# A lower bound from separate bonds, with squares for the couplings between them: two C–N π bonds of protonated hydrogen cyanide with its C–H3 bond stretched to 2.30 Å

Protonated hydrogen cyanide (CH₂N⁺, SMILES C#[NH+]), with its C–H3 bond stretched from 1.07 to 2.30 Å. It lies along z. Bond lengths in Å: C–N 1.13. We keep 4 electrons in 4 atom-centred combinations of RHF/cc-pVDZ orbitals, and freeze the other 10. They are 1 = px(C), 2 = px(N), 3 = py(C), 4 = py(N). Only the Coulomb integrals (pp|qq) and the larger exchange integrals (pq|pq) are kept, and the mean field of the others is included in h.

H = Σ h_pq E_pq + ½ Σ (pq|rs) (E_pq E_rs − δ_qr E_ps), where E_pq = a†_p↑ a_q↑ + a†_p↓ a_q↓. It is defined by these rounded integrals, in units of 5 millihartree, with h_pq = h_qp and (pq|rs) = (qp|rs) = (rs|pq). Any others are zero.
h11 = −370, h22 = −472, h33 = −370, h44 = −472, h12 = −40, h34 = −40
(11|11) = 129, (11|22) = 77, (11|33) = 115, (11|44) = 75, (22|22) = 150, (22|33) = 75, (22|44) = 134, (33|33) = 129, (33|44) = 77, (44|44) = 150
(13|13) = 7, (24|24) = 8

Proved bounds are rounded outwards, the gaps between them come from the printed numbers, and a number after “at most” is rounded up. Means, estimates and other approximate numbers below are rounded one at a time, so a list of them can miss its exact total in the last digit, and one that shows as zero may just be small. The bounds and gains that are used to compare choices come from unrounded coefficients, so a proof with rounded ones can differ from them. Choices that are combined are tuned again together, so their gains do not simply add.

The aim is to bound the lowest energy E of 4 electrons from below, while solving nothing larger than two orbitals. Write E12 for E_pq with p = 1 and q = 2, n1 = E11, T12 = E12 + E21, d1 = n1 (n1 − 1)/2 for double occupation, and |X|² = X†X.

An exchange integral K = (pq|pq) contributes −½ K n_p n_q − 2K S_p·S_q + K P_pq to H, where S_p is the spin in orbital p and P_pq = (E_pq² + E_qp²)/2 moves a pair. Between fragments, count its first term as part of the Coulomb repulsion.

## Choosing the fragments

Keep together pairs of orbitals that form bonds in the Hartree–Fock state, and give each fragment the number of electrons that it has there, rounded:
A: orbitals 1 and 2, joined by h12 = −40, with two electrons
B: orbitals 3 and 4, joined by h34 = −40, with two electrons
Solving each bond in the mean field of the rest gives occupations near m = (0.7, 1.3, 0.7, 1.3). The potential that these put on each orbital from the other fragments is (175.55, 221.5, 175.55, 221.5). Measure each fragment's excess of electrons Q, and each bond's dipole D, from them:
QA = n1 + n2 − 2, QB = n3 + n4 − 2
DA = (n1 − n2)/2 + 0.3, DB = (n3 − n4)/2 + 0.3

Then, with the mean field's double counting as the constant,
H = −410.835 + HA + HB + W − 14 S1·S3 + 7 P13 − 16 S2·S4 + 8 P24
HA = −194.45 n1 − 250.5 n2 + 129 d1 + 150 d2 + 77 n1 n2 − 40 T12
HB = −194.45 n3 − 250.5 n4 + 129 d3 + 150 d4 + 77 n3 n4 − 40 T34
W = 97.875 QA QB − 9.25 QA DB − 9.25 QB DA + 91.5 DA DB

## A trial state

Each bond's lowest singlet comes from a 3 × 3 matrix. With the electrons created in the order of their orbitals, up before down, the fragments' states are close to
φA = 22|20⟩ + 47|↑↓⟩ − 47|↓↑⟩ + 50|02⟩, with ⟨HA⟩ ≈ −428.31 and ⟨DA²⟩ ≈ 0.33
φB = 22|20⟩ + 47|↑↓⟩ − 47|↓↑⟩ + 50|02⟩, with ⟨HB⟩ ≈ −428.31 and ⟨DB²⟩ ≈ 0.33
From the unrounded means, their product Φ has an energy of about −1267.38. Mixing in a little of what the couplings do to it, in amounts that are tuned numerically with the whole of H, gives
ψ = (1 − 0.34 DA DB) Φ
and summing exactly over its determinants shows that E ≤ −1271.25.

## A first bound

Each P_pq − 2 S_p·S_q is at least −1, as its two parts act on different occupations, so the exchange contributes at least −15. W has only cross terms, and since 2xy ≥ −x² − y², it becomes a sum of squares once enough of each Q² and D² is added. What is added is subtracted from that fragment's Hamiltonian. The amounts are tuned numerically. A Q² costs nothing so long as the fragment still prefers its own number of electrons, but a D² costs its mean value, so the tuning keeps those small.

Completing squares exactly, with the last Q eliminated, confirms that
W + 71.9 QA² + 71.9 QB² + 46.7 DA² + 46.7 DB² ≥ 0.
Subtract from each fragment's Hamiltonian all the terms that were added for it to complete squares, and also μQ, with μ = −76, which changes nothing as the Q add up to zero. Its lowest levels with each number of electrons, rounded down, are then these.

| fragment | 0 | 1 | 2 | 3 | 4 |
| --- | --- | --- | --- | --- | --- |
| A | −443.81 | −428.64 | −446.21 | −425.86 | −442.71 |
| B | −443.81 | −428.64 | −446.21 | −425.86 | −442.71 |

Adding the lowest of each gives E ≥ −410.835 − 15 − 446.21 − 446.21 = −1318.255.

The lower bound is at most 47.01 below the upper bound. Evaluating each nonnegative part in ψ shows where that slack lies.

| part | slack |
| --- | --- |
| the bound on the exchange | 15.00 |
| the quadratic form | 24.72 |
| fragment A, above its lowest level | 3.64 |
| fragment B, above its lowest level | 3.64 |
| rounding of the total and of the rows above | 0.01 |

## What to improve

The couplings lower the energy from Φ to ψ by only about 3.87, as they act at second order, while this bound pays for them at first order. The cure is to use squares whose large part gives zero on Φ.

With the best coefficients, better squares would gain this much (computed, not proved).

| better squares for | gain |
| --- | --- |
| the exchange | 10.17 |
| the dipoles | 28.45 |

Treat the exchange and the dipoles. Together they could gain about 40.51.

Besides rounding, two things can make a proof fall short: its tuning leaves safety margins, and it doesn't split a coupling between two fragments if either unrounded part would be under a fifth of it.

## Squares for the exchange

The spin S_p of one orbital in a bond turns the bond's singlet into its triplet. So does the anti-Hermitian spin current S_pq − S_qp, where S_pq = ½ a_p† σ a_q with σ the Pauli matrices. A combination Y of the two annihilates the singlet if, apart from its sign, the current's coefficient is the covalent amplitude divided by the sum of the ionic ones. Rounding that gives
Y1 = S1 − 0.65(S12 − S21)
Y2 = S2 + 0.65(S12 − S21)
Y3 = S3 − 0.65(S34 − S43)
Y4 = S4 + 0.65(S34 − S43)

For a spin S_r in another fragment, summing over components, |α Y_p + ½ τ S_r|²/α = τ S_p·S_r + α |Y_p|² + (τ²/4α) S_r², and α can grow until an excited level of p's fragment comes down to its ground state. With tuned values, and rounding up,
−7 S1·S3 + 16|Y1|² + 0.77 S3² ≥ 0
−7 S1·S3 + 16|Y3|² + 0.77 S1² ≥ 0
−8 S2·S4 + 18|Y2|² + 0.89 S4² ≥ 0
−8 S2·S4 + 19|Y4|² + 0.85 S2² ≥ 0

Removing a pair from orbital p, with b_p = a_p↓ a_p↑, either starts from Q > 0 in its fragment or ends at Q < −1. With brackets for the projectors on these, and e_p = 1 − n_p + d_p for an empty orbital, the squares |α b_p [Q > 0] + τ b_q|²/α + |α′ b_p† [Q < −1] + τ b_q†|²/α′ give, after rounding up,
4 P13 + 19 d1 [QA > 0] + 0.85 d3 + 27 e1 [QA < −1] + 0.6 e3 ≥ 0
3 P13 + 16 d3 [QB > 0] + 0.57 d1 + 20 e3 [QB < −1] + 0.45 e1 ≥ 0
4 P24 + 27 d2 [QA > 0] + 0.6 d4 + 19 e2 [QA < −1] + 0.85 e4 ≥ 0
4 P24 + 25 d4 [QB > 0] + 0.64 d2 + 19 e4 [QB < −1] + 0.85 e2 ≥ 0

## Squares for the dispersion

Give half of each product of two dipoles to each of its bonds. The terms of W with a dipole are then Σ D V, where the fields are
VA = −9.25 QB + 45.75 DB
VB = −9.25 QA + 45.75 DA
D doesn't vanish on a bond's state φ, but the anti-Hermitian current E_pq − E_qp excites φ in nearly the same way. So R = D + y (E_pq − E_qp) nearly annihilates it, when y minimizes the length of Rφ:
RA = DA − 0.35(E12 − E21), with ⟨|RA|²⟩ ≈ 0.008 in φA
RB = DB − 0.35(E34 − E43), with ⟨|RB|²⟩ ≈ 0.008 in φB
The current drops out of the cross term of the square w |R + V/2w|² = w |R|² + D V + V²/4w, because it commutes with V. That replaces D V by −V²/4w, a polarization energy, and subtracts w |R|² from the bond's Hamiltonian. So w can grow until that brings one of the bond's other levels down to φ. Tuning all the coefficients together gives w = 58.8 for A and w = 58.8 for B. What is left of W is its terms with two Q, which we call W′.

## The improved bound

Completing squares exactly, with the last Q eliminated, confirms that
W′ − VA²/235.2 − VB²/235.2 + 54.9 QA² + 56.8 QB² + 9.5 DA² + 9.5 DB² ≥ 0.
Subtract from each fragment's Hamiltonian all the terms that were added for it to complete squares, and also μQ, with μ = −78, which changes nothing as the Q add up to zero. Its lowest levels with each number of electrons, rounded down, are then these.

| fragment | 0 | 1 | 2 | 3 | 4 |
| --- | --- | --- | --- | --- | --- |
| A | −429.05 | −419.19 | −433.48 | −431.85 | −419.86 |
| B | −429.80 | −422.17 | −433.56 | −431.59 | −422.70 |

Adding the lowest of each gives E ≥ −410.835 − 433.48 − 433.56 = −1277.875.

The lower bound is at most 6.63 below the upper bound. Evaluating each nonnegative part in ψ shows where that slack lies.

| part | slack |
| --- | --- |
| the squares for S1·S3 | 0.76 |
| the squares for P13 | 0.46 |
| the squares for S2·S4 | 0.86 |
| the squares for P24 | 0.54 |
| the square with RA | 1.15 |
| the square with RB | 1.15 |
| the quadratic form | 0.40 |
| fragment A, above its lowest level | 0.65 |
| fragment B, above its lowest level | 0.65 |
| rounding of the total and of the rows above | 0.01 |

## Result

So, rounding outwards, −1277.88 ≤ E ≤ −1271.25 is proved for this Hamiltonian. The window is 6.63 wide (about 33 millihartree). Diagonalizing in floating point gives E ≈ −1272.15, which isn't part of the proof.

# The same method for 6 electrons in 5 orbitals of the molecule C=C1CCS1

The molecule C₄H₆S (SMILES C=C1CCS1, with its heavy atoms numbered from the left). Bond lengths in Å: C1–C2 1.32; C1–H7 1.07. We keep 6 electrons in 5 atom-centred combinations of RHF/6-31G orbitals, and freeze the other 40. They are 1 = sp(C1→H7), 2 = s(H7), 3 = p(C1), 4 = p(C2), 5 = p(S). Only the Coulomb integrals (pp|qq) and the larger exchange integrals (pq|pq) are kept, and the mean field of the others is included in h. Off-diagonal elements of h that are smaller than 20 millihartree are dropped.

H = Σ h_pq E_pq + ½ Σ (pq|rs) (E_pq E_rs − δ_qr E_ps), where E_pq = a†_p↑ a_q↑ + a†_p↓ a_q↓. It is defined by these rounded integrals, in units of 10 millihartree, with h_pq = h_qp and (pq|rs) = (qp|rs) = (rs|pq). Any others are zero.
h11 = −226, h22 = −179, h33 = −204, h44 = −181, h55 = −161, h12 = −42, h34 = −16, h45 = −9
(11|11) = 81, (11|22) = 50, (11|33) = 61, (11|44) = 32, (11|55) = 18, (22|22) = 82, (22|33) = 38, (22|44) = 23, (22|55) = 16, (33|33) = 60, (33|44) = 33, (33|55) = 18, (44|44) = 64, (44|55) = 26, (55|55) = 48
(13|13) = 7

The aim is to bound the lowest energy E of 6 electrons from below, while solving nothing larger than two orbitals.

## Choosing the fragments

Keep together pairs of orbitals that form bonds in the Hartree–Fock state, and give each fragment the number of electrons that it has there, rounded:
A: orbitals 1 and 2, joined by h12 = −42, with two electrons
B: orbitals 3 and 4, joined by h34 = −16, with two electrons
C: orbital 5, with two electrons
Solving each bond in the mean field of the rest gives occupations near m = (1.1, 0.9, 1, 1, 2). The potential that these put on each orbital from the other fragments is (125.5, 93, 133.45, 107.9, 78.2). Measure each fragment's excess of electrons Q, and each bond's dipole D, from them:
QA = n1 + n2 − 2, QB = n3 + n4 − 2, QC = n5 − 2
DA = (n1 − n2)/2 − 0.1, DB = (n3 − n4)/2

Then, with the mean field's double counting as the constant,
H = −309.75 + HA + HB + HC + W − 9 T45 − 14 S1·S3 + 7 P13
HA = −100.5 n1 − 86 n2 + 81 d1 + 82 d2 + 50 n1 n2 − 42 T12
HB = −70.55 n3 − 73.1 n4 + 60 d3 + 64 d4 + 33 n3 n4 − 16 T34
HC = −82.8 n5 + 48 d5
W = 37.625 QA QB + 17 QA QC + 20.25 QA DB + 22 QB QC + 14.25 QB DA + 2 QC DA − 8 QC DB + 10.5 DA DB

## A trial state

Each bond's lowest singlet comes from a 3 × 3 matrix. With the electrons created in the order of their orbitals, up before down, the fragments' states are close to
φA = 48|20⟩ + 50|↑↓⟩ − 50|↓↑⟩ + 36|02⟩, with ⟨HA⟩ ≈ −207.12 and ⟨DA²⟩ ≈ 0.41
φB = 32|20⟩ + 50|↑↓⟩ − 50|↓↑⟩ + 33|02⟩, with ⟨HB⟩ ≈ −131.28 and ⟨DB²⟩ ≈ 0.30
φC = |2⟩, with ⟨HC⟩ ≈ −117.60
From the unrounded means, their product Φ has an energy of about −765.75. Mixing in a little of what the couplings do to it, in amounts that are tuned numerically with the whole of H, gives
ψ = (1 − 0.06 DA DB − 0.04 E35 + 0.17 E45) Φ
and summing exactly over its determinants shows that E ≤ −767.71.

## A first bound

Each T lies between −2 and 2, so the hops between fragments contribute at least −18. Each P_pq − 2 S_p·S_q is at least −1, as its two parts act on different occupations, so the exchange contributes at least −7.

Completing squares exactly, with the last Q eliminated, confirms that
W + 50.4 QA² + 27.3 QB² + 0.1 QC² + 7.8 DA² + 10.3 DB² ≥ 0.
Subtract from each fragment's Hamiltonian all the terms that were added for it to complete squares, and also μQ, with μ = −4, which changes nothing as the Q add up to zero. Its lowest levels with each number of electrons, rounded down, are then these.

| fragment | 0 | 1 | 2 | 3 | 4 |
| --- | --- | --- | --- | --- | --- |
| A | −209.68 | −192.18 | −210.37 | −189.26 | −203.68 |
| B | −117.20 | −121.76 | −134.65 | −129.37 | −132.50 |
| C | −8.40 | −86.90 | −117.60 | none | none |

Adding the lowest of each gives E ≥ −309.75 − 18 − 7 − 210.37 − 134.65 − 117.6 = −797.37.

The lower bound is at most 29.66 below the upper bound.

| part | slack |
| --- | --- |
| the bound on the hops | 14.46 |
| the bound on the exchange | 7.00 |
| the quadratic form | 6.24 |
| fragment A, above its lowest level | 0.13 |
| fragment B, above its lowest level | 0.56 |
| fragment C, above its lowest level | 1.26 |
| rounding of the total and of the rows above | 0.01 |

## What to improve

The couplings lower the energy from Φ to ψ by only about 1.96, as they act at second order, while this bound pays for them at first order.

For the hops, it may help to use each bond's bonding and antibonding orbitals, which are nearly full and nearly empty unless the bond is stretched. Name them after the bond, with a star for antibonding. Before normalizing, simple ones are
A = (1, 1) and A* = (1, −1) on orbitals 1 and 2, with ⟨nA*⟩ ≈ 0.02 in φA
B = (1, 1) and B* = (1, −1) on orbitals 3 and 4, with ⟨nB*⟩ ≈ 0.09 in φB
Between the normalized orbitals, the hops are
−(9/√2) T(B, 5) + (9/√2) T(B*, 5)

With the best coefficients, better squares would gain this much (computed, not proved).

| better squares for | gain |
| --- | --- |
| the hops as they stand | 15.51 |
| the hops in terms of bonding and antibonding orbitals | 14.87 |
| the exchange | 5.31 |
| the dipoles | 6.26 |

Combined with the exchange and the dipoles, the two ways of treating the hops would gain about 28.04 and 27.27 in all, when tuned together. Treat the hops as they stand, the exchange and the dipoles.

## Squares for the charge transfer

Let [Q > 0] and [Q < 0] project on too many and too few electrons in the fragment of orbital p. Removing an electron from p either starts from Q > 0 or ends at Q < 0, so, summing over spin,
|α a_p [Q > 0] + τ a_q|²/α + |α′ a_p† [Q < 0] − τ a_q†|²/α′ = τ T_pq + α n_p [Q > 0] + (τ²/α) n_q + α′ (2 − n_p) [Q < 0] + (τ²/α′)(2 − n_q).
The terms with α and α′ act only on ionized fragments, whose levels have room to come down. A hop's coefficient can be split into a part τ for each of its ends, to use the room in both fragments. With tuned values, and rounding up,
−9 T45 + 35.9(2 − n5) [QC < 0] + 2.26(2 − n4) ≥ 0

## Squares for the exchange

The spin S_p of one orbital in a bond turns the bond's singlet into its triplet. So does the anti-Hermitian spin current S_pq − S_qp, where S_pq = ½ a_p† σ a_q with σ the Pauli matrices. A combination Y of the two annihilates the singlet if, apart from its sign, the current's coefficient is the covalent amplitude divided by the sum of the ionic ones. Rounding that gives
Y1 = S1 − 0.6(S12 − S21)

With tuned values, and rounding up,
−14 S1·S3 + 56|Y1|² + 0.88 S3² ≥ 0

Removing a pair from orbital p, with b_p = a_p↓ a_p↑, either starts from Q > 0 in its fragment or ends at Q < −1. With brackets for the projectors on these, and e_p = 1 − n_p + d_p for an empty orbital, the squares |α b_p [Q > 0] + τ b_q|²/α + |α′ b_p† [Q < −1] + τ b_q†|²/α′ give
7 P13 + 39 d1 [QA > 0] + 1.26 d3 + 106 e1 [QA < −1] + 0.47 e3 ≥ 0

## Squares for the dispersion

The terms of W with a dipole are then Σ D V, where the fields are
VA = 14.25 QB + 2 QC + 5.25 DB
VB = 20.25 QA − 8 QC + 5.25 DA
D doesn't vanish on a bond's state φ, but the anti-Hermitian current E_pq − E_qp excites φ in nearly the same way. So R = D + y (E_pq − E_qp) nearly annihilates it, when y minimizes the length of Rφ:
RA = DA − 0.41(E12 − E21), with ⟨|RA|²⟩ ≈ 0.001 in φA
RB = DB − 0.32(E34 − E43), with ⟨|RB|²⟩ ≈ 0.000 in φB
Tuning all the coefficients together gives w = 29.8 for A and w = 26.4 for B.

## The improved bound

Completing squares exactly, with the last Q eliminated, confirms that
W′ − VA²/119.2 − VB²/105.6 + 27.8 QA² + 21.2 QB² + 4.7 QC² + 0.6 DA² + 0.5 DB² ≥ 0.
Subtract from each fragment's Hamiltonian all the terms that were added for it to complete squares, and also μQ, with μ = 6, which changes nothing as the Q add up to zero. Its lowest levels with each number of electrons, rounded down, are then these.

| fragment | 0 | 1 | 2 | 3 | 4 |
| --- | --- | --- | --- | --- | --- |
| A | −205.51 | −189.71 | −207.47 | −206.18 | −172.51 |
| B | −77.79 | −107.97 | −134.53 | −134.05 | −129.36 |
| C | −78.60 | −117.40 | −117.60 | none | none |

Adding the lowest of each gives E ≥ −309.75 − 207.47 − 134.53 − 117.6 = −769.35.

The lower bound is at most 1.64 below the upper bound.

| part | slack |
| --- | --- |
| the squares for T45 | 0.11 |
| the squares for S1·S3 | 0.46 |
| the squares for P13 | 0.26 |
| the square with RA | 0.09 |
| the square with RB | 0.08 |
| the quadratic form | 0.31 |
| fragment A, above its lowest level | 0.10 |
| fragment B, above its lowest level | 0.21 |
| fragment C, above its lowest level | 0.01 |
| rounding of the total and of the rows above | 0.01 |

## Result

So −769.35 ≤ E ≤ −767.71 is proved for this Hamiltonian. The window is 1.64 wide (about 16 millihartree). Diagonalizing in floating point gives E ≈ −767.96, which isn't part of the proof.

# The same method for one N–O σ bond and one O–H σ bond of the singlet [C]=CNO with its N–O bond stretched to 2.35 Å

The singlet C₂H₃NO (SMILES [C]=CNO, with its heavy atoms numbered from the left), with its N–O bond stretched from 1.42 to 2.35 Å. Bond lengths in Å: O–H7 0.97. We keep 4 electrons in 4 atom-centred combinations of RHF/cc-pVDZ orbitals, and freeze the other 26. They are 1 = sp(O→H7), 2 = s(H7), 3 = p(N→O), 4 = p(O→N). Only the Coulomb integrals (pp|qq) and the larger exchange integrals (pq|pq) are kept, and the mean field of the others is included in h.

H = Σ h_pq E_pq + ½ Σ (pq|rs) (E_pq E_rs − δ_qr E_ps), where E_pq = a†_p↑ a_q↑ + a†_p↓ a_q↓. It is defined by these rounded integrals, in units of 10 millihartree, with h_pq = h_qp and (pq|rs) = (qp|rs) = (rs|pq). Any others are zero.
h11 = −259, h22 = −158, h33 = −117, h44 = −210, h12 = −44, h14 = −4, h23 = −3, h24 = 2, h34 = −9
(11|11) = 107, (11|22) = 55, (11|33) = 24, (11|44) = 75, (22|22) = 77, (22|33) = 19, (22|44) = 41, (33|33) = 68, (33|44) = 27, (44|44) = 72
(14|14) = 7

The aim is to bound the lowest energy E of 4 electrons from below, while solving nothing larger than two orbitals.

## Choosing the fragments

Keep together pairs of orbitals that form bonds in the Hartree–Fock state, and give each fragment the number of electrons that it has there, rounded:
A: orbitals 1 and 2, joined by h12 = −44, with two electrons
B: orbitals 3 and 4, joined by h34 = −9, with two electrons
Solving each bond in the mean field of the rest gives occupations near m = (1.4, 0.6, 0.9, 1.1). The potential that these put on each orbital from the other fragments is (100.25, 62.2, 45, 124.7). Measure each fragment's excess of electrons Q, and each bond's dipole D, from them:
QA = n1 + n2 − 2, QB = n3 + n4 − 2
DA = (n1 − n2)/2 − 0.4, DB = (n3 − n4)/2 + 0.1

Then, with the mean field's double counting as the constant,
H = −177.67 + HA + HB + W − 4 T14 − 3 T23 + 2 T24 − 14 S1·S4 + 7 P14
HA = −158.75 n1 − 95.8 n2 + 107 d1 + 77 d2 + 55 n1 n2 − 44 T12
HB = −72 n3 − 85.3 n4 + 68 d3 + 72 d4 + 27 n3 n4 − 9 T34
W = 38.875 QA QB − 34.75 QA DB + 17.75 QB DA − 25.5 DA DB

## A trial state

Each bond's lowest singlet comes from a 3 × 3 matrix. With the electrons created in the order of their orbitals, up before down, the fragments' states are close to
φA = 50|20⟩ + 39|↑↓⟩ − 39|↓↑⟩ + 21|02⟩, with ⟨HA⟩ ≈ −279.32 and ⟨DA²⟩ ≈ 0.38
φB = 14|20⟩ + 50|↑↓⟩ − 50|↓↑⟩ + 24|02⟩, with ⟨HB⟩ ≈ −137.14 and ⟨DB²⟩ ≈ 0.13
From the unrounded means, their product Φ has an energy of about −594.08. Mixing in a little of what the couplings do to it, in amounts that are tuned numerically with the whole of H, gives
ψ = (1 + 0.13 DA DB + 0.05 E14 + 0.02 E23 − 0.03 E24 + 0.02 E41) Φ
and summing exactly over its determinants shows that E ≤ −594.41.

## A first bound

Each T lies between −2 and 2, so the hops between fragments contribute at least −18. Each P_pq − 2 S_p·S_q is at least −1, as its two parts act on different occupations, so the exchange contributes at least −7.

Completing squares exactly, with the last Q eliminated, confirms that
W + 54.4 QA² + 25 QB² + 16 DA² + 27.1 DB² ≥ 0.
Subtract from each fragment's Hamiltonian all the terms that were added for it to complete squares, and also μQ, with μ = −21, which changes nothing as the Q add up to zero. Its lowest levels with each number of electrons, rounded down, are then these.

| fragment | 0 | 1 | 2 | 3 | 4 |
| --- | --- | --- | --- | --- | --- |
| A | −262.16 | −259.88 | −285.64 | −264.93 | −283.26 |
| B | −142.28 | −141.53 | −142.68 | −132.21 | −124.88 |

Adding the lowest of each gives E ≥ −177.67 − 18 − 7 − 285.64 − 142.68 = −630.99.

The lower bound is at most 36.58 below the upper bound.

| part | slack |
| --- | --- |
| the bound on the hops | 17.71 |
| the bound on the exchange | 7.01 |
| the quadratic form | 9.37 |
| fragment A, above its lowest level | 0.45 |
| fragment B, above its lowest level | 2.03 |
| rounding of the total and of the rows above | 0.01 |

## What to improve

The couplings lower the energy from Φ to ψ by only about 0.33, as they act at second order, while this bound pays for them at first order.

For the hops, it may help to use each bond's bonding and antibonding orbitals, which are nearly full and nearly empty unless the bond is stretched. Before normalizing, simple ones are
A = (4, 3) and A* = (3, −4) on orbitals 1 and 2, with ⟨nA*⟩ ≈ 0.02 in φA
B = (1, 1) and B* = (1, −1) on orbitals 3 and 4, with ⟨nB*⟩ ≈ 0.34 in φB
Between the normalized orbitals, the hops are
−(19/√50) T(A, B) + (1/√50) T(A, B*) − (8/√50) T(A*, B) + (32/√50) T(A*, B*)

With the best coefficients, better squares would gain this much (computed, not proved).

| better squares for | gain |
| --- | --- |
| the hops as they stand | 9.66 |
| the hops in terms of bonding and antibonding orbitals | 16.16 |
| the exchange | 5.09 |
| the dipoles | 10.28 |

Combined with the exchange and the dipoles, the two ways of treating the hops would gain about 25.27 and 31.55 in all, when tuned together. Treat the hops in terms of bonding and antibonding orbitals, the exchange and the dipoles.

## Squares for the hops that Pauli's principle blocks

A hop τ T between two nearly full orbitals p and q can hardly act. Summing over spin, |α a_p† − τ a_q†|²/α = τ T_pq + α (2 − n_p) + (τ²/α)(2 − n_q), in which both new terms nearly vanish on Φ. Between two nearly empty orbitals, use |α a_p + τ a_q|²/α in the same way. With α tuned, and rounding up,
−(19/√50) T(A, B) + 8(2 − nA) + 0.91(2 − nB) ≥ 0
(32/√50) T(A*, B*) + 10 nA* + 2.05 nB* ≥ 0

Bond B doesn't fit that premise well: 2 − nB and nB* both have a mean of about 0.34 in Φ, so its terms don't nearly vanish, and its squares, though still valid, can leave more slack.

## Squares for the charge transfer

With tuned values, and rounding up,
(1/√50) T(A, B*) + 3.3 nB* [QB > 0] + 0.01 nA + 0.14(2 − nB*) [QB < 0] + 0.15(2 − nA) ≥ 0
−(8/√50) T(A*, B) + 6.2 nA* [QA > 0] + 0.21 nB + 5.6(2 − nA*) [QA < 0] + 0.23(2 − nB) ≥ 0

## Squares for the exchange

The spin S_p of one orbital in a bond turns the bond's singlet into its triplet. So does the anti-Hermitian spin current S_pq − S_qp, where S_pq = ½ a_p† σ a_q with σ the Pauli matrices. A combination Y of the two annihilates the singlet if, apart from its sign, the current's coefficient is the covalent amplitude divided by the sum of the ionic ones. Rounding that gives
Y1 = S1 − 0.55(S12 − S21)

With tuned values, and rounding up,
−14 S1·S4 + 33|Y1|² + 1.49 S4² ≥ 0

Removing a pair from orbital p, with b_p = a_p↓ a_p↑, either starts from Q > 0 in its fragment or ends at Q < −1. With brackets for the projectors on these, and e_p = 1 − n_p + d_p for an empty orbital, the squares |α b_p [Q > 0] + τ b_q|²/α + |α′ b_p† [Q < −1] + τ b_q†|²/α′ give
7 P14 + 18.2 d1 [QA > 0] + 2.7 d4 + 54 e1 [QA < −1] + 0.91 e4 ≥ 0

## Squares for the dispersion

The terms of W with a dipole are then Σ D V, where the fields are
VA = 17.75 QB − 12.75 DB
VB = −34.75 QA − 12.75 DA
D doesn't vanish on a bond's state φ, but the anti-Hermitian current E_pq − E_qp excites φ in nearly the same way. So R = D + y (E_pq − E_qp) nearly annihilates it, when y minimizes the length of Rφ:
RA = DA − 0.4(E12 − E21), with ⟨|RA|²⟩ ≈ 0.006 in φA
RB = DB − 0.19(E34 − E43), with ⟨|RB|²⟩ ≈ 0.007 in φB
Tuning all the coefficients together gives w = 23.7 for A and w = 33.4 for B.

## The improved bound

Completing squares exactly, with the last Q eliminated, confirms that
W′ − VA²/94.8 − VB²/133.6 + 38.7 QA² + 24.2 QB² + 2.6 DA² + 3.4 DB² ≥ 0.
Subtract from each fragment's Hamiltonian all the terms that were added for it to complete squares, and also μQ, with μ = −19, which changes nothing as the Q add up to zero. Its lowest levels with each number of electrons, rounded down, are then these.

| fragment | 0 | 1 | 2 | 3 | 4 |
| --- | --- | --- | --- | --- | --- |
| A | −278.51 | −279.96 | −280.99 | −280.71 | −276.73 |
| B | −138.64 | −140.00 | −140.75 | −140.57 | −139.59 |

Adding the lowest of each gives E ≥ −177.67 − 280.99 − 140.75 = −599.41.

The lower bound is at most 5.00 below the upper bound.

| part | slack |
| --- | --- |
| the squares for T(A, B) | 0.44 |
| the squares for T(A, B*) | 0.02 |
| the squares for T(A*, B) | 0.34 |
| the squares for T(A*, B*) | 0.71 |
| the squares for S1·S4 | 0.98 |
| the squares for P14 | 0.34 |
| the square with RA | 0.28 |
| the square with RB | 0.58 |
| the quadratic form | 0.77 |
| fragment A, above its lowest level | 0.31 |
| fragment B, above its lowest level | 0.24 |
| rounding of the total and of the rows above | −0.01 |

## Result

So −599.41 ≤ E ≤ −594.41 is proved for this Hamiltonian. The window is 5.00 wide (about 50 millihartree). Diagonalizing in floating point gives E ≈ −594.62, which isn't part of the proof.